Random pinning in a harmonic two-sublattice bcc lattice: the zero-point energy

Atoms of mass 1 (A) and 2 (B) on the infinite two-sublattice bcc lattice (A sites at the corners of cubes and B sites at their centres) have one displacement x each. An A site (1/2 of all) has 8 neighbours, and a B site has 8 neighbours. A bond costs ½K(x_i − x_j)², with K = 1, and each site has a tether 2x². Independently, with probability 2/3, each tether has its stiffness multiplied by 4.
Bound the quantum ground-state energy per atom, e, with ħ = 1.

Bounds and ranges, including those in percent, are rounded outwards (lower ends down, upper ends up). Gaps and other percentages come from the printed bounds.

Let ξ = 1 or 4 be the factor on a tether's stiffness, so that ξ_k = ⟨ξᵏ⟩ = 3, 11, 43, 171. With D the force-constant matrix in mass-weighted coordinates, e = ½ tr √D per atom. This is 1.467755 to 1.467756 if every ξ = 1, and 2.087194 to 2.087195 if every ξ = 4. It is jointly concave in the ξ's and, as a trace norm, jointly convex in their square roots. By Jensen's inequality, the uniform crystal with ξ = 3 gives e ≤ 1.9039, and that with ξ = 25/9 = ⟨√ξ⟩² gives e ≥ 1.8606. Raising one ξ lowers D^(−1/2), and with it the slope of e in any other, so e is also concave in the probability. Two pure domains thus give e ≥ 1/3 × 1.467755 + 2/3 × 2.087194 ≥ 1.8807.

At most μ₀ = 1 mode per atom can have ω > 0. The moments μ_k = tr Dᵏ per atom are sums over closed walks on the atoms. Staying has the weight (8 + 4ξ)/m on A and (8 + 4ξ)/m on B, and stepping along a bond −K/m. Using one tether j times brings a factor ξ_j:
μ₁ = 6 + 3ξ₁ = 15
μ₂ = 44 + 40ξ₁ + 10ξ₂ = 274
μ₃ = 360 + 468ξ₁ + 216ξ₂ + 36ξ₃ = 5688
μ₄ = 3126 + 5248ξ₁ + 3424ξ₂ + 64ξ₁² + 1088ξ₃ + 136ξ₄ = 127150

Now 2e sums ω over the modes, and μ_k sums ω²ᵏ. By Hölder's inequality, e ≤ ½√(μ₀μ₁) ≤ 1.9365 and e ≥ ½√(μ₁³/μ₂) ≥ 1.7548. Polynomials that are nonnegative for ω ≥ 0 and have no odd power beyond ω, summed over the modes, do better:
(ω − 3)²(ω − 5)²(ω² + 16ω + 79) = ω⁶ − 83ω⁴ + 3811ω² − 15360ω + 17775 ≥ 0, so 30720e ≤ 17775μ₀ + 3811μ₁ − 83μ₂ + μ₃, or e ≤ 1.8844.
ω(ω − 3)²(ω − 5)²(79ω³ + 1264ω² + 7201ω + 15360) = 79ω⁸ − 5597ω⁶ + 145549ω⁴ − 2066175ω² + 3456000ω ≥ 0, so 6912000e ≥ 2066175μ₁ − 145549μ₂ + 5597μ₃ − 79μ₄, or e ≥ 1.8667.

Such polynomials with n double roots need the moments up to μ_2n, and the best roots are Gauss nodes. The moments are exact, from an expansion in the fluctuations of ξ with the listed number of terms.
n | μ_2n/μ_(2n−1) | terms | e ≥ | e ≤ | gap/upper bound | seconds from n − 1 to n
2 | 22.4 | 104 | 1.8695 | 1.8841 | 0.77% | 0.003
3 | 23.8 | 464 | 1.88043 | 1.88130 | 0.046% | 0.005
4 | 24.2 | 2008 | 1.881104 | 1.881232 | 0.0068% | 0.01
5 | 24.3 | 8520 | 1.881213 | 1.881225 | 0.00064% | 0.04
6 | 24.3 | 35572 | 1.881222 | 1.881225 | 0.00016% | 0.2
In all, 1.881222 ≤ e ≤ 1.881225.

The random mixture lies 0.026% to 0.028% above two pure domains. At other probabilities, with n = 8:
probability | μ₁ | μ₂ | e ≥ | e ≤ | excess over domains
0.1 | 9.9 | 121 | 1.529917 | 1.529918 | 0.014% to 0.015%
0.25 | 11.25 | 161.5 | 1.623061 | 1.623063 | 0.027% to 0.028%
0.5 | 13.5 | 229 | 1.778056 | 1.778057 | 0.032% to 0.033%
0.75 | 15.75 | 296.5 | 1.932761 | 1.932762 | 0.022% to 0.023%
0.9 | 17.1 | 337 | 2.025452 | 2.025453 | 0.009% to 0.011%